Counting the levels of a sum of two powers

In the continuum in three dimensions, H = −∇² + V(r) (ħ = 1, mass ½), with V(r) = r^(3/2) − 15/r. For E = 10, 6 and 1, limit the number N(ℓ) of levels below E with angular momentum ℓ, and the total Σ(2ℓ + 1)N(ℓ).

Limits and their constants are rounded outwards to the digits shown (lower ones down, upper ones up), before being turned into whole counts. The tables' limits and the percentages come from the printed numbers.

In t = ln r, N(ℓ) counts the levels of −d²/dt² − q below −λ², where λ = ℓ + ½ and q = r²(E − V). At E = 10, q = 15r + 10r² − r^(7/2), which peaks at r ≈ 3.6 and vanishes at 5.46. As q ≤ 95.09 ≤ 10.5², only ℓ ≤ 9 can count (Hardy). Each nodal interval needs its own share of ∫q₊^p dt, where q₊ = max(q, 0) (Bargmann for p = 1, otherwise Glaser–Martin–Grosse–Thirring):
∫q₊ dt ≈ 122.29, times 1/2, gives N ≤ 61.15/λ
∫q₊² dt ≈ 7439.2, times 3/16, gives N ≤ 1395/λ³
∫q₊⁴ dt ≈ 4.5361×10⁷, times 945/8192, gives N ≤ 5233000/λ⁷
∫√q₊ dt ≈ 21.380, times 2/π, gives N ≤ 13.62, as V is monotonic (Calogero–Cohn)
Solvable wells in t, with y ∝ r^b, give both limits. Morse's c + A(2y − y²) has ⌈(√A − √(λ² − c))/|b| − ½⌉ levels. A negative count means none. Interval arithmetic proves:
(a) Aimed at ℓ = 0, y = (r/3.6)² allows q ≥ 94(2y − y²), so N ≥ ⌈4.347 − λ/2⌉.
(b) Aimed at ℓ = 6, y = (r/3.6)^(3/2) allows q ≤ 1.14 + 94(2y − y²), so N ≤ ⌈5.964 − 2√(λ² − 1.14)/3⌉ for λ² > 1.14.
(c) Aimed at ℓ = 0, y = (r/3.4)^(5/4) allows q ≤ 0.03 + 97(2y − y²), so N ≤ ⌈7.380 − 4√(λ² − 0.03)/5⌉.
The table has the three integral limits that depend on λ, which are to be rounded down, and the lettered ones, which are to be rounded up. Then come the range that all the limits prove, Calogero and Cohn's included, and the true N from a validated node count.
ℓ | p=1 | p=2 | p=4 | (a) | (b) | (c) | proved | N
0 | 122.3 | 11200 | 670000000 | 4.09 | none | 7.01 | 5–8 | 6
1 | 40.8 | 414 | 307000 | 3.59 | 5.27 | 6.19 | 4–6 | 5
2 | 24.5 | 89.3 | 8580 | 3.09 | 4.46 | 5.39 | 4–5 | 5
3 | 17.5 | 32.6 | 814 | 2.59 | 3.75 | 4.59 | 3–4 | 4
4 | 13.6 | 15.4 | 141 | 2.09 | 3.05 | 3.79 | 3–4 | 3
5 | 11.2 | 8.39 | 34.4 | 1.59 | 2.37 | 2.99 | 2–3 | 3
6 | 9.41 | 5.08 | 10.7 | 1.09 | 1.69 | 2.19 | 2 | 2
7 | 8.16 | 3.31 | 3.93 | 0.59 | 1.02 | 1.39 | 1–2 | 1
8 | 7.20 | 2.28 | 1.64 | 0.09 | 0.35 | 0.59 | 1 | 1
9 | 6.44 | 1.63 | 0.75 | −0.41 | −0.32 | −0.21 | 0 | 0
The total, 192, is bracketed by 5 + 12 + 20 + 21 + 27 + 22 + 26 + 15 + 17 = 165 and 8 + 18 + 25 + 28 + 36 + 33 + 26 + 30 + 17 = 221. For ℓ ≤ 9, Bargmann alone allows 1189, and all the integrals 540. Numerically, as λ rises from ½, N drops at λ ≈ 1.43, 2.72, 4.16, 5.69, 7.28 and 8.92. These have Σλ ≈ 30.20 and Σλ³ ≈ 1375, which are 49% and 99% of their Lieb–Thirring limits, 61.15 and 1395.

At E = 6, q = 15r + 6r² − r^(7/2), which peaks at r ≈ 2.9 and vanishes at 4.45. As q ≤ 52.43 ≤ 7.5², only ℓ ≤ 6 can count. The integrals are about 73.046, 2434.5, 4485400 and 17.136, so N ≤ 36.53/λ, 456.5/λ³, 517500/λ⁷ and 10.91.
(a) Aimed at ℓ = 0, y = (r/2.9)² allows q ≥ 52(2y − y²), so N ≥ ⌈3.105 − λ/2⌉.
(b) Aimed at ℓ = 4, y = (r/2.9)^(3/2) allows q ≤ 2.44 + 50(2y − y²), so N ≤ ⌈4.215 − 2√(λ² − 2.44)/3⌉ for λ² > 2.44.
(c) Aimed at ℓ = 0, y = (r/2.9)^(5/4) allows q ≤ 0.11 + 53(2y − y²), so N ≤ ⌈5.325 − 4√(λ² − 0.11)/5⌉.
ℓ | p=1 | p=2 | p=4 | (a) | (b) | (c) | proved | N
0 | 73.1 | 3660 | 66300000 | 2.85 | none | 5.03 | 3–6 | 5
1 | 24.4 | 136 | 30300 | 2.35 | none | 4.16 | 3–5 | 4
2 | 14.7 | 29.3 | 848 | 1.85 | 2.92 | 3.35 | 2–3 | 3
3 | 10.5 | 10.7 | 80.5 | 1.35 | 2.13 | 2.54 | 2–3 | 3
4 | 8.12 | 5.01 | 13.9 | 0.85 | 1.41 | 1.74 | 1–2 | 2
5 | 6.65 | 2.75 | 3.40 | 0.35 | 0.70 | 0.94 | 1 | 1
6 | 5.62 | 1.67 | 1.06 | −0.15 | 0.01 | 0.14 | 0–1 | 0
The total, 82, is bracketed by 3 + 9 + 10 + 14 + 9 + 11 = 56 and 6 + 15 + 15 + 21 + 18 + 11 + 13 = 99.

At E = 1, q = 15r + r² − r^(7/2), which peaks at r ≈ 2.0 and vanishes at 3.19. As q ≤ 22.71 ≤ 5.5², only ℓ ≤ 4 can count. The integrals are about 36.373, 527.98, 181950 and 12.676, so N ≤ 18.19/λ, 99.00/λ³, 20990/λ⁷ and 8.07.
(a) Aimed at ℓ = 3, y = (r/2)² allows q ≥ −0.33 + 23(2y − y²), so N ≥ ⌈1.897 − √(λ² + 0.33)/2⌉.
(b) Aimed at ℓ = 0, y = (r/2.1)² allows q ≥ 22(2y − y²), so N ≥ ⌈1.845 − λ/2⌉.
(c) Aimed at ℓ = 3, y = (r/2)^(3/2) allows q ≤ 4 + 19(2y − y²), so N ≤ ⌈2.406 − 2√(λ² − 4)/3⌉ for λ² > 4.
(d) Aimed at ℓ = 0, y = (r/2)^(5/4) allows q ≤ 0.22 + 28(2y − y²), so N ≤ ⌈3.734 − 4√(λ² − 0.22)/5⌉.
ℓ | p=1 | p=2 | p=4 | (a) | (b) | (c) | (d) | proved | N
0 | 36.4 | 792 | 2690000 | 1.51 | 1.59 | none | 3.60 | 2–4 | 4
1 | 12.2 | 29.4 | 1230 | 1.09 | 1.09 | none | 2.60 | 2–3 | 3
2 | 7.28 | 6.34 | 34.4 | 0.61 | 0.59 | 1.41 | 1.77 | 1–2 | 2
3 | 5.20 | 2.31 | 3.27 | 0.12 | 0.09 | 0.50 | 0.96 | 1 | 1
4 | 4.05 | 1.09 | 0.57 | −0.38 | −0.41 | −0.28 | 0.16 | 0 | 0
The total, 30, is bracketed by 2 + 6 + 5 + 7 = 20 and 4 + 9 + 10 + 7 = 30.